A sum of squares for a compass model on a tree of eight sites

Each site has a spin ½ with Pauli matrices X, Y, Z, and a string is a product of these. Enclose the lowest eigenvalue E₀ of
  (a) H = −4Y₁Y₂ − 4X₂X₃ − 3Z₂Z₄ − 3Y₄Y₅ − 3X₄X₆ − 4Y₆Y₇ − 4Z₆Z₈
  (b) H = −Z₁Z₂ − X₂X₃ − 4Y₂Y₄ − 4X₄X₅ − 4Z₄Z₆ − X₆X₇ − Y₆Y₈

Bounds are rounded outwards (lower ones down, upper ones up). Unless stated otherwise, percentages come from the rounded numbers as printed.

(a) Giving each term its own lowest eigenvalue, E₀ ≥ −25. The aim is to write the energy as a constant plus squares A†A, whose means cannot be negative. In A†A, two strings with real coefficients leave a cross term only if they commute, and a relative factor i reverses that. Take
  A₁ = 3X₂ − 2X₃ − 2iY₁Z₂ + iY₂Z₄
    A₁†A₁ = 18 − 12X₂X₃ − 12Y₁Y₂ − 6Z₂Z₄
  A₂ = 3Y₄ − 3Y₅ − iZ₂X₄ + iZ₄X₆
    A₂†A₂ = 20 − 18Y₄Y₅ − 6Z₂Z₄ − 6X₄X₆
  A₃ = 3Z₆ − 2Z₈ − iX₄Y₆ + 2iX₆Y₇
    A₃†A₃ = 18 − 12Z₆Z₈ − 6X₄X₆ − 12Y₆Y₇
Let W = 2A₁†A₁ + A₂†A₂ + 2A₃†A₃, and compare it with the energy term by term:
operator | coefficient in W | in 6H
Y₁Y₂ | 2·(−12) = −24 | −24
X₂X₃ | 2·(−12) = −24 | −24
Z₂Z₄ | 2·(−6) − 6 = −18 | −18
Y₄Y₅ | −18 | −18
X₄X₆ | −6 + 2·(−6) = −18 | −18
Y₆Y₇ | 2·(−12) = −24 | −24
Z₆Z₈ | 2·(−12) = −24 | −24
1 | 2·18 + 20 + 2·18 = 92 | 0
So 6H = W − 92. As ⟨W⟩ ≥ 0, E₀ ≥ −46/3 ≥ −15.3334.

For an upper bound, start from the uniform mixture with Y₁Y₂ = Y₄Y₅ = Y₆Y₇ = 1. With c = cos θ and s = sin θ, U = exp(iθG/2) has U†PU = cP + i·sPG if P anticommutes with G. Apply U in turn for
  G = X₆Y₇Z₈, c₁ = 21/29, s₁ = −20/29
  G = Y₁Z₂X₃, c₂ = 21/29, s₂ = 20/29
  G = Z₂X₄Y₅, c₃ = 24/25, s₃ = −7/25
  G = Z₄Y₅X₆, c₄ = 24/25, s₄ = 7/25
Only products of the fixed strings have nonzero means in the starting state, so ⟨Y₁Y₂⟩ = c₂c₃ = 504/725, ⟨X₂X₃⟩ = s₂c₃ = 96/145, ⟨Z₂Z₄⟩ = −s₃ = 7/25, ⟨Y₄Y₅⟩ = c₃c₄ = 576/625, ⟨X₄X₆⟩ = c₃s₄ = 168/625, ⟨Y₆Y₇⟩ = c₁c₄ = 504/725, ⟨Z₆Z₈⟩ = −s₁c₄ = 96/145. This gives ⟨H⟩ = −4·(504/725) − 4·(96/145) − 3·(7/25) − 3·(576/625) − 3·(168/625) − 4·(504/725) − 4·(96/145) ≤ −15.2691.

Hence −15.3334 ≤ E₀ ≤ −15.2691, a gap of 0.42% of the trial energy's depth below the spectrum's mean (at 0). Numerically (uncertified) E₀ ≈ −15.2975, so the lower bound has 56% of the slack. Of the unrounded lower bound's slack in the ground state, in shares rounded to add up, the squares in turn hold 26%, 48%, 26%.

(b) Term by term, E₀ ≥ −16. Take
  A₁ = 5 − 3Z₄Z₆ − 3X₆X₇ − 3Y₆Y₈ − iY₂X₄Z₆
    A₁†A₁ = 53 − 30Z₄Z₆ − 30X₆X₇ − 30Y₆Y₈ − 6Y₂Y₄ + 6Y₂X₄Y₆X₇ − 6Y₂X₄X₆Y₈
  A₂ = 4 − 9Y₂Y₄ + 5iZ₁X₂Y₄ − 5iZ₂X₃Y₄ − iZ₄Y₆X₇ + iZ₄X₆Y₈
    A₂†A₂ = 149 − 72Y₂Y₄ − 90Z₁Z₂ − 90X₂X₃ − 18Y₂X₄Y₆X₇ + 18Y₂X₄X₆Y₈
  A₃ = 6X₄ − 4X₅ − 3iY₂Z₄ + 3iY₄Z₆
    A₃†A₃ = 70 − 48X₄X₅ − 36Y₂Y₄ − 36Z₄Z₆
Let W = 6A₁†A₁ + 2A₂†A₂ + 15A₃†A₃:
operator | in W | in 180H
Z₁Z₂ | 2·(−90) = −180 | −180
X₂X₃ | 2·(−90) = −180 | −180
Y₂Y₄ | 6·(−6) + 2·(−72) + 15·(−36) = −720 | −720
X₄X₅ | 15·(−48) = −720 | −720
Z₄Z₆ | 6·(−30) + 15·(−36) = −720 | −720
X₆X₇ | 6·(−30) = −180 | −180
Y₆Y₈ | 6·(−30) = −180 | −180
Y₂X₄Y₆X₇ | 6·6 + 2·(−18) = 0 | 0
Y₂X₄X₆Y₈ | 6·(−6) + 2·18 = 0 | 0
1 | 6·53 + 2·149 + 15·70 = 1666 | 0
So 180H = W − 1666. Thus E₀ ≥ −833/90 ≥ −9.2556.

For an upper bound, take these blocks side by side (unnormalized, with Z = 1 on ↑):
  |↓⟩ on site 1, with ⟨Z₁⟩ = −1
  (2 − 2i)|↑↑↑⟩ − 2|↑↑↓⟩ + |↑↓↓⟩ + (3 − 3i)|↓↑↑⟩ − 2|↓↑↓⟩ + (−2 + 2i)|↓↓↑⟩ + 5|↓↓↓⟩ on sites 2, 4 and 6, with ⟨X₂⟩ = 21/34, ⟨Z₂⟩ = −21/34, ⟨X₄⟩ = −12/17, ⟨X₆⟩ = ⟨Y₆⟩ = −10/17, ⟨Y₂Y₄⟩ = 8/17, ⟨Z₄Z₆⟩ = 9/17
  |↑⟩ + |↓⟩ on site 3, with ⟨X₃⟩ = 1
  |↑⟩ − |↓⟩ on site 5, with ⟨X₅⟩ = −1
  |↑⟩ − |↓⟩ on site 7, with ⟨X₇⟩ = −1
  |↑⟩ − i|↓⟩ on site 8, with ⟨Y₈⟩ = −1
A term's mean is the product of its parts' means in the blocks. This gives ⟨H⟩ = −(−1)·(−21/34) − 21/34 − 4·(8/17) − 4·(−12/17)·(−1) − 4·(9/17) − (−10/17)·(−1) − (−10/17)·(−1) = −157/17 ≤ −9.2352.

Hence −9.2556 ≤ E₀ ≤ −9.2352, a gap of 0.22% of the trial energy's depth below the spectrum's mean (at 0). Numerically E₀ ≈ −9.2445, so the lower bound has 54% of the slack. The squares hold 12%, 65%, 23%.